Order of two Bloch levels at M in a simple cubic lattice with space group Pm3̄n

A particle in the infinite continuum has H = −∇² + V, with

V = 0.3 C₁ − 0.2 C₂ + 0.1 C₃
C₁ = cos(x + y) + cos(x − y) + cyclic
C₂ = cos 2x cos y − cos 2x cos z + cyclic
C₃ = cos(2x + 2y) + cos(2x − 2y) + cyclic

Lengths are in units of a/2π and energies of (2πħ/a)²/2m, for a cube of side a. Reciprocal vectors G = (h, j, l) have integer entries, and |G|² = h² + j² + l².

At Bloch vector k = (1/2, 1/2, 0), sector A is odd under (x, y, z) → (−x, y, z), (y + π, x + π, z + π) and (−y + π, x + π, −z + π). Sector B is even under (−x, y, z), (−y + π, −x + π, z + π) and (x, y, −z). Bound their lowest levels, E_A and E_B, and Δ = E_B − E_A. “+ cyclic” adds the two images, under x → y → z → x, of all the terms before it in its sum.

Bounds are rounded outwards (lower ones down, upper ones up), and each term in a sum's upper bound is rounded up. Percentages and bounds on Δ come from the printed numbers.

Term by term V ≥ −(0.3×6 + 0.2×6 + 0.1×6) = −3.6, and subdividing the cell proves V ≥ v = −1.61.

Sector A has symmetrized waves of kinetic energy 0.5, 2.5, 3.5, …, of which eleven are needed.

function | kinetic energy t | mean square
f₁ = sin(x/2) cos(y/2) | 0.5 | 1/4
f₂ = sin(3x/2) cos(y/2) − sin(x/2) cos(3y/2) | 2.5 | 1/2
f₃ = sin(3x/2) cos(y/2) cos z + sin(x/2) cos(3y/2) cos z | 3.5 | 1/4
f₄ = sin(3x/2) cos(3y/2) | 4.5 | 1/4
f₅ = sin(x/2) cos(y/2) cos 2z | 4.5 | 1/8
f₆ = sin(5x/2) cos(y/2) + sin(x/2) cos(5y/2) | 6.5 | 1/2
f₇ = sin(3x/2) cos(y/2) cos 2z − sin(x/2) cos(3y/2) cos 2z | 6.5 | 1/4
f₈ = sin(5x/2) cos(y/2) cos z − sin(x/2) cos(5y/2) cos z | 7.5 | 1/4
f₉ = sin(5x/2) cos(3y/2) − sin(3x/2) cos(5y/2) | 8.5 | 1/2
f₁₀ = sin(5x/2) cos(y/2) cos 2z + sin(x/2) cos(5y/2) cos 2z | 10.5 | 1/4
f₁₁ = sin(5x/2) cos(5y/2) | 12.5 | 1/4

C₁f₁ = −(1/2) f₁ + (1/2) f₂ + f₃ + (1/2) f₄
C₂f₁ = −(1/4) f₂ + (1/2) f₃ − (1/2) f₄ − f₅ + (1/4) f₆ + (1/2) f₇ − (1/2) f₈ + (1/4) f₉
C₃f₁ = −(1/2) f₄ − f₇ + (1/2) f₉ + f₁₀ + (1/2) f₁₁
Vf₁ = −0.15 f₁ + 0.2 f₂ + 0.2 f₃ + 0.2 f₄ + 0.2 f₅ − 0.05 f₆ − 0.2 f₇ + 0.1 f₈ + 0.1 f₁₀ + 0.05 f₁₁

So f₁ has energy θ = 0.5 − 0.15 = 0.35, and squared couplings (after normalization) w₂ = 0.2²×2 = 0.08, w₃ = 0.2² = 0.04, w₄ = 0.2² = 0.04, w₅ = 0.2²/2 = 0.02, w₆ = 0.05²×2 = 0.005, w₇ = 0.2² = 0.04, w₈ = 0.1² = 0.01, w₁₀ = 0.1² = 0.01 and w₁₁ = 0.05² = 0.0025. Orthogonal to f₁, H ≥ t + v ≥ 2.5 − 1.61 = 0.89. By the Schur complement, any E below 0.89 with Σ w/(t + v − E) ≤ θ − E is a lower bound. At E = 0.17 the sum is 0.08/0.72 + 0.04/1.72 + 0.06/2.72 + 0.045/4.72 + 0.01/5.72 + 0.01/8.72 + 0.0025/10.72 ≤ 0.112 + 0.024 + 0.023 + 0.010 + 0.002 + 0.002 + 0.001 = 0.174, and θ − E = 0.18, so E_A ≥ 0.17. Temple's inequality, with variance Σw = 0.2475 and the second level at least 0.89, gives 0.35 − 0.2475/0.54 ≥ −0.11. V averages −0.2 in f₂, so f₁ + u f₂ has energy (0.35 + 0.8 u + 4.6 u²)/(1 + 2 u²), and u = −0.1 gives E_A ≤ 0.31.

Sector B starts at t = 0.5, 2.5, 3.5, …, of which eleven are needed.

function | t | mean square
g₁ = cos(x/2) sin(y/2) | 0.5 | 1/4
g₂ = cos(3x/2) sin(y/2) − cos(x/2) sin(3y/2) | 2.5 | 1/2
g₃ = cos(3x/2) sin(y/2) cos z + cos(x/2) sin(3y/2) cos z | 3.5 | 1/4
g₄ = cos(3x/2) sin(3y/2) | 4.5 | 1/4
g₅ = cos(x/2) sin(y/2) cos 2z | 4.5 | 1/8
g₆ = cos(5x/2) sin(y/2) + cos(x/2) sin(5y/2) | 6.5 | 1/2
g₇ = cos(3x/2) sin(y/2) cos 2z − cos(x/2) sin(3y/2) cos 2z | 6.5 | 1/4
g₈ = cos(5x/2) sin(y/2) cos z − cos(x/2) sin(5y/2) cos z | 7.5 | 1/4
g₉ = cos(5x/2) sin(3y/2) − cos(3x/2) sin(5y/2) | 8.5 | 1/2
g₁₀ = cos(5x/2) sin(y/2) cos 2z + cos(x/2) sin(5y/2) cos 2z | 10.5 | 1/4
g₁₁ = cos(5x/2) sin(5y/2) | 12.5 | 1/4

C₁g₁ = −(1/2) g₁ − (1/2) g₂ + g₃ + (1/2) g₄
C₂g₁ = −(1/4) g₂ − (1/2) g₃ + (1/2) g₄ + g₅ − (1/4) g₆ + (1/2) g₇ − (1/2) g₈ + (1/4) g₉
C₃g₁ = −(1/2) g₄ + g₇ − (1/2) g₉ + g₁₀ + (1/2) g₁₁
Vg₁ = −0.15 g₁ − 0.1 g₂ + 0.4 g₃ − 0.2 g₅ + 0.05 g₆ + 0.1 g₈ − 0.1 g₉ + 0.1 g₁₀ + 0.05 g₁₁

Here θ = 0.5 − 0.15 = 0.35, and w₂ = 0.1²×2 = 0.02, w₃ = 0.4² = 0.16, w₅ = 0.2²/2 = 0.02, w₆ = 0.05²×2 = 0.005, w₈ = 0.1² = 0.01, w₉ = 0.1²×2 = 0.02, w₁₀ = 0.1² = 0.01 and w₁₁ = 0.05² = 0.0025. E must stay below 2.5 − 1.61 = 0.89. At E = 0.2 the sum is 0.02/0.69 + 0.16/1.69 + 0.02/2.69 + 0.005/4.69 + 0.01/5.69 + 0.02/6.69 + 0.01/8.69 + 0.0025/10.69 ≤ 0.029 + 0.095 + 0.008 + 0.002 + 0.002 + 0.003 + 0.002 + 0.001 = 0.142, and θ − E = 0.15, so E_B ≥ 0.2. Temple's inequality, with variance Σw = 0.2475, gives 0.35 − 0.2475/0.54 ≥ −0.11. V averages −0.05 in g₃, so g₁ + u g₃ has energy (0.35 + 0.8 u + 3.45 u²)/(1 + u²), and u = −0.13 gives E_B ≤ 0.30.

So far −0.11 ≤ Δ ≤ 0.13, which leaves the order open. Now let P project on a sector's n functions of least kinetic energy, listed above or not. Ritz's upper bound ignores the rest. Schur's lower bound keeps the couplings to them, but lowers V to −1.61 among them. Aronszajn's lowers W = V + 1.61 ≥ 0 to WP(PWP)⁻¹PW, and also bounds the second level, which Temple's inequality needs.

sector | n | Ritz (upper) | Schur | Aronszajn | Temple | (upper − best lower)/splitting | time
A | 1 | 0.35 | 0.17 | 0.19 | −0.02 | 3392% | 4 ms
A | 3 | 0.302 | 0.263 | 0.264 | 0.230 | 806% | 3 ms
A | 7 | 0.2753 | 0.2722 | 0.2722 | 0.2635 | 66% | 3 ms
A | 16 | 0.272777 | 0.272717 | 0.272717 | 0.272321 | 1.3% | 5 ms
A | 37 | 0.2727234 | 0.2727219 | 0.2727219 | 0.2727057 | 0.032% | 7 ms
A | 84 | 0.27272201 | 0.27272200 | 0.27272200 | 0.27272199 | 0.00021% | 15 ms
B | 1 | 0.35 | 0.21 | 0.22 | −0.09 | 2756% | 4 ms
B | 3 | 0.294 | 0.271 | 0.273 | 0.251 | 445% | 4 ms
B | 7 | 0.2849 | 0.2761 | 0.2763 | 0.2586 | 182% | 4 ms
B | 16 | 0.277496 | 0.277433 | 0.277434 | 0.277074 | 1.3% | 5 ms
B | 37 | 0.2774402 | 0.2774391 | 0.2774391 | 0.2774283 | 0.023% | 8 ms
B | 84 | 0.27743920 | 0.27743919 | 0.27743919 | 0.27743917 | 0.00021% | 16 ms

Hence 0.00471718 ≤ Δ ≤ 0.00471720, and A is lower. Among all the levels at this k (uncertified), E_A is band 1 and E_B is band 2.

First-order perturbation theory gives Δ = 0, missing the splitting. Second order gives 0.35 − 0.08/2 − 0.04/3 − 0.06/4 − 0.045/6 − 0.01/7 − 0.01/10 − 0.0025/12 ≈ 0.27153 for A, which is provably too low, by about 25% of |Δ|. For B it gives 0.35 − 0.02/2 − 0.16/3 − 0.02/4 − 0.005/6 − 0.01/7 − 0.02/8 − 0.01/10 − 0.0025/12 ≈ 0.27570, which is provably too low, by about 37% of |Δ|.

Against E_B ≈ 0.27744, at n = 7 the Ritz value, 0.28482, is 0.00738 too high and the Schur bound, 0.27614, is 0.00130 too low. The omitted part of the state has mean kinetic energy 8.3 and mean potential −0.5 (uncertified), where the bound assumes −1.61. Giving every omitted function the least of their kinetic energies, 7.5, makes the Schur bound 0.27476, which multiplies its error by 2.1. Using the floor −3.6 instead makes the Schur bound 0.27207, which multiplies its error by 4.1.